Local energies for a lattice exciton on a sawtooth ring of three triangles

The bonds ⟨ij⟩ are 1–2, 1–3, 1–5, 1–6, 2–3, 3–4, 3–5, 4–5, 5–6. An electron hops with amplitude −t and a hole with −t′. They have energy U on the same site and V on bonded sites. Enclose the lowest eigenvalue E₀ for
  (a) t = 1; t′ = 2; U = −8; V = −2
  (b) t = 1; t′ = 3; U = −8; V = −1
  (c) t = 2 on 1–3, 1–5, 3–5 and 1 elsewhere; t′ = 3 on 1–3, 1–5, 3–5 and 4 elsewhere; U = −12; V = −2

Bounds are rounded outwards (lower ones down, upper ones up). Percentages come from the rounded numbers as printed.

(a) Let ψ depend on the particles' sites, in the order named. No off-diagonal element is positive, so by Perron–Frobenius some ground state is nonnegative and has every symmetry. Up to the site permutations (1 3 5)(2 4 6) and (1 3)(4 6), the amplitudes (with their weights) are ψ₁ on [1,1] (3), ψ₂ on [1,2] (6), ψ₃ on [1,3] (6), ψ₄ on [1,4] (3), ψ₅ on [2,1] (6), ψ₆ on [2,2] (3), ψ₇ on [2,4] (6), ψ₈ on [2,5] (3). The weight w counts the configurations that share an amplitude. H is symmetric for the squared norm Σ wψ², and ⟨H⟩ = Σ wψ(Hψ)/Σ wψ². On the amplitudes, H acts as
  (Hψ)₁ = −8ψ₁ − 4ψ₂ − 6ψ₃ − 2ψ₅
  (Hψ)₂ = −2ψ₁ − 3ψ₂ − 2ψ₃ − ψ₄ − ψ₆ − ψ₇
  (Hψ)₃ = −3ψ₁ − 2ψ₂ − 5ψ₃ − 2ψ₄ − ψ₅ − ψ₈
  (Hψ)₄ = −2ψ₂ − 4ψ₃ − 2ψ₇
  (Hψ)₅ = −ψ₁ − ψ₃ − 4ψ₅ − 2ψ₆ − 2ψ₇ − 2ψ₈
  (Hψ)₆ = −2ψ₂ − 4ψ₅ − 8ψ₆
  (Hψ)₇ = −ψ₂ − ψ₄ − 2ψ₅ − 2ψ₈
  (Hψ)₈ = −2ψ₃ − 4ψ₅ − 4ψ₇
The row sums are −20, −10, −14, −8, −12, −14, −6, −10, so E₀ ≥ −20 (Gershgorin).

For any positive ψ, the lowest level is a weighted average of the entry-by-entry ratios Hψ/ψ, as the overlap of ψ with that nonnegative ground state shows. So the least ratio is a lower bound (Barta), while ⟨H⟩ is an upper bound. ψ = (5, 2, 3, 2, 2, 2, 1, 2) gives Hψ = (−70, −27, −42, −18, −26, −28, −12, −18), with ratios −14, −13.5, −14, −9, −13, −14, −12, −9. The least gives E₀ ≥ −14, and ⟨H⟩ = (−1050 − 324 − 756 − 108 − 312 − 168 − 72 − 108)/(75 + 24 + 54 + 12 + 24 + 12 + 6 + 12) = −966/73 ≤ −13.2328.

ψ = (16, 6, 9, 4, 6, 7, 3, 4) gives Hψ = (−218, −82, −123, −54, −77, −92, −30, −54), with ratios of about −13.625, −13.67, −13.67, −13.5, −12.83, −13.14, −10, −13.5. The least gives E₀ ≥ −41/3 ≥ −13.6667, and ⟨H⟩ = (−10464 − 2952 − 6642 − 648 − 2772 − 1932 − 540 − 648)/(768 + 216 + 486 + 48 + 216 + 147 + 54 + 48) = −8866/661 ≤ −13.4130.

Hence −13.6667 ≤ E₀ ≤ −13.4130, a gap of 4.7% of the trial energy's depth below the best unsymmetrized configuration (at −8). Numerically (uncertified) E₀ ≈ −13.4597, so the lower bound has 82% of the slack.

(b) Now
  (Hψ)₁ = −8ψ₁ − 6ψ₂ − 8ψ₃ − 2ψ₅
  (Hψ)₂ = −3ψ₁ − 2ψ₂ − 3ψ₃ − ψ₄ − ψ₆ − ψ₇
  (Hψ)₃ = −4ψ₁ − 3ψ₂ − 5ψ₃ − 3ψ₄ − ψ₅ − ψ₈
  (Hψ)₄ = −2ψ₂ − 6ψ₃ − 2ψ₇
  (Hψ)₅ = −ψ₁ − ψ₃ − 4ψ₅ − 3ψ₆ − 3ψ₇ − 3ψ₈
  (Hψ)₆ = −2ψ₂ − 6ψ₅ − 8ψ₆
  (Hψ)₇ = −ψ₂ − ψ₄ − 3ψ₅ − 3ψ₈
  (Hψ)₈ = −2ψ₃ − 6ψ₅ − 6ψ₇
The row sums are −24, −11, −17, −10, −15, −16, −8, −14, so E₀ ≥ −24.

ψ = (5, 2, 3, 2, 2, 2, 1, 2) gives Hψ = (−80, −33, −51, −24, −31, −32, −16, −24), with ratios −16, −16.5, −17, −12, −15.5, −16, −16, −12. The least gives E₀ ≥ −17, and ⟨H⟩ = (−1200 − 396 − 918 − 144 − 372 − 192 − 96 − 144)/(75 + 24 + 54 + 12 + 24 + 12 + 6 + 12) = −1154/73 ≤ −15.8082.

ψ = (20, 8, 12, 6, 7, 7, 4, 6) gives Hψ = (−318, −129, −195, −96, −111, −114, −53, −90), with ratios of about −15.9, −16.125, −16.25, −16, −15.86, −16.29, −13.25, −15. The least gives E₀ ≥ −114/7 ≥ −16.2858, and ⟨H⟩ = (−19080 − 6192 − 14040 − 1728 − 4662 − 2394 − 1272 − 1620)/(1200 + 384 + 864 + 108 + 294 + 147 + 96 + 108) ≤ −15.9287.

Hence −16.2858 ≤ E₀ ≤ −15.9287, a gap of 4.5% of the trial energy's depth below the best unsymmetrized configuration (at −8). Numerically E₀ ≈ −15.9545, so the lower bound has 93% of the slack.

(c) Now
  (Hψ)₁ = −12ψ₁ − 8ψ₂ − 10ψ₃ − 2ψ₅
  (Hψ)₂ = −4ψ₁ − 4ψ₂ − 4ψ₃ − 2ψ₄ − ψ₆ − ψ₇
  (Hψ)₃ = −5ψ₁ − 4ψ₂ − 7ψ₃ − 4ψ₄ − ψ₅ − ψ₈
  (Hψ)₄ = −4ψ₂ − 8ψ₃ − 2ψ₇
  (Hψ)₅ = −ψ₁ − ψ₃ − 5ψ₅ − 4ψ₆ − 4ψ₇ − 3ψ₈
  (Hψ)₆ = −2ψ₂ − 8ψ₅ − 12ψ₆
  (Hψ)₇ = −ψ₂ − ψ₄ − 4ψ₅ − 4ψ₈
  (Hψ)₈ = −2ψ₃ − 6ψ₅ − 8ψ₇
The row sums are −32, −16, −22, −14, −18, −22, −10, −16, so E₀ ≥ −32.

ψ = (6, 3, 4, 2, 2, 2, 1, 2) gives Hψ = (−140, −59, −82, −46, −38, −46, −21, −28), with ratios of about −23.33, −19.67, −20.5, −23, −19, −23, −21, −14. The least gives E₀ ≥ −70/3 ≥ −23.3334, and ⟨H⟩ = (−2520 − 1062 − 1968 − 276 − 456 − 276 − 126 − 168)/(108 + 54 + 96 + 12 + 24 + 12 + 6 + 12) = −571/27 ≤ −21.1481.

ψ = (19, 8, 11, 6, 5, 6, 3, 4) gives Hψ = (−412, −173, −237, −126, −103, −128, −50, −76), with ratios of about −21.68, −21.625, −21.55, −21, −20.6, −21.33, −16.67, −19. The least gives E₀ ≥ −412/19 ≥ −21.6843, and ⟨H⟩ = (−23484 − 8304 − 15642 − 2268 − 3090 − 2304 − 900 − 912)/(1083 + 384 + 726 + 108 + 150 + 108 + 54 + 48) ≤ −21.3844.

Hence −21.6843 ≤ E₀ ≤ −21.3844, a gap of 3.2% of the trial energy's depth below the best unsymmetrized configuration (at −12). Numerically E₀ ≈ −21.4418, so the lower bound has 81% of the slack.